Effective mass along ∇x from the ground state's density, in a tetragonal lattice with space group P4₂mc

In the infinite continuum, H = −∇² + (∇²√ρ)/√ρ has ground state √ρ, where

ρ = 1 + 0.1 C₁ − 0.15 C₂ − 0.35 C₃
C₁ = cos x + cos y
C₂ = sin 2z
C₃ = cos x cos z − cos y cos z

The coordinates are the phases of the reciprocal basis vectors, in which ∇² = ∂x² + ∂y² + 0.25∂z². For small k along ∇x the lowest band is φ|k|². Bound φ = m/m*, which is also a mean-field condensate's superfluid fraction at this density.

Bounds are rounded outwards (lower ones down, upper ones up). Percentages come from the printed numbers.

For periodic u, the state √ρ exp(iκ(x + u)) has energy κ²J, where J = ⟨ρ|∇(x + u)|²⟩ is a mean over the cell. The best u is exact to order κ², so φ = min J. Subdividing the cell proves 0.24 ≤ ρ ≤ 1.76, so φ ≥ 0.24. By Cauchy–Schwarz, any conserved current also gives a lower bound. A uniform one gives φ ≥ 1/⟨1/ρ⟩ ≥ 0.89, and straight streamlines (Leggett) the mean of each line's harmonic mean, φ ≥ 0.96. At fixed x, ρ averages to 1 + 0.1 cos x, so the best u(x) gives the harmonic mean of that, φ ≤ 0.995.

Any u has a residual r = ∇·ρ∇(x + u), and correcting it would lower J by exactly ⟨r (−∇·ρ∇)⁻¹ r⟩. Replacing ρ there by its extremes puts the minimum between J − R/0.24 and J − R/1.76, where R = ⟨r (−∇²)⁻¹ r⟩. These eleven waves are needed, with −∇²f = tf:

wave | t | mean square
f₁ = sin x | 1 | 1/2
f₂ = sin x cos z | 1.25 | 1/4
f₃ = sin x sin z | 1.25 | 1/4
f₄ = sin x cos y | 2 | 1/4
f₅ = sin x sin 2z | 2 | 1/4
f₆ = sin x cos y cos z | 2.25 | 1/8
f₇ = sin x cos y cos 2z | 3 | 1/8
f₈ = sin x sin 3z | 3.25 | 1/4
f₉ = sin 2x | 4 | 1/2
f₁₀ = sin 2x cos z | 4.25 | 1/4
f₁₁ = sin 2x cos 2z | 5 | 1/4

∇x·∇C₁ = −f₁, ∇x·∇C₂ = 0 and ∇x·∇C₃ = −f₂. So u = 0 has r = −0.1 f₁ + 0.35 f₂ and R = 0.1²×(1/2)/1 + 0.35²×(1/4)/1.25 ≈ 0.02950, giving 0.877 ≤ φ ≤ 0.984, which gains nothing from below. Next vary u in f₁ and f₂.

−∇·(C₁∇f₁) = f₄ + f₉
−∇·(C₂∇f₁) = f₅
−∇·(C₃∇f₁) = −f₆ + f₁₀
−∇·(C₁∇f₂) = (5/4) f₆ + (9/8) f₁₀
−∇·(C₂∇f₂) = (3/8) f₃ + (7/8) f₈
−∇·(C₃∇f₂) = −(1/2) f₄ − (3/4) f₇ + (1/2) f₉ + (5/8) f₁₁

With coefficients c₁ and c₂, J = 1 + 0.1 c₁ − 0.175 c₂ + 0.5 c₁² + 0.3125 c₂². Near its minimum, u = −0.1 f₁ + 0.28 f₂ has J ≈ 0.97050 and
r = 0.01575 f₃ − 0.039 f₄ − 0.015 f₅ − 0.0735 f₇ + 0.03675 f₈ + 0.059 f₉ − 0.0665 f₁₀ + 0.06125 f₁₁.
Then R ≈ 0.00148 (its largest parts being 29% from f₉, 18% from f₁₀ and 15% from f₇), so 0.9643 ≤ φ ≤ 0.9697. The best u has the symmetry of ∇x·∇ρ, and all such waves up to a cutoff give:

symmetrized waves in u | J ≤ | φ ≥ | φ ≤ | width/(1 − φ) | time
3 with t ≤ 1.25 | 0.9705 | 0.9644 | 0.9697 | 17% | 0.9 ms
8 with t ≤ 2.25 | 0.9703 | 0.9650 | 0.9696 | 15% | 0.8 ms
23 with t ≤ 5 | 0.96891 | 0.96837 | 0.96884 | 1.5% | 5 ms
55 with t ≤ 9 | 0.96880 | 0.96861 | 0.96877 | 0.51% | 2 ms
123 with t ≤ 15.25 | 0.968742 | 0.968727 | 0.968740 | 0.042% | 7 ms
280 with t ≤ 26 | 0.96873683 | 0.96873618 | 0.96873675 | 0.0018% | 17 ms

So 1.03227218 ≤ m*/m ≤ 1.03227280. Second order in ρ − 1 gives 1 − 0.02950, which is provably too high, by about 5.6% of 1 − φ. Along ∇z, φ lies in [0.9752, 0.9753], so that direction is lighter.

Changing the modulation gives:

ρ | second order | certified φ
1 + 0.05 C₁ − 0.075 C₂ − 0.175 C₃ | 0.9926 | [0.9925, 0.9926]
1 − 0.15 C₂ − 0.35 C₃ | 0.9755 | [0.9741, 0.9742]
1 + 0.1 C₁ − 0.35 C₃ | 0.9705 | [0.9689, 0.9690]
1 + 0.1 C₁ − 0.15 C₂ | 0.9950 | [0.9949, 0.9950]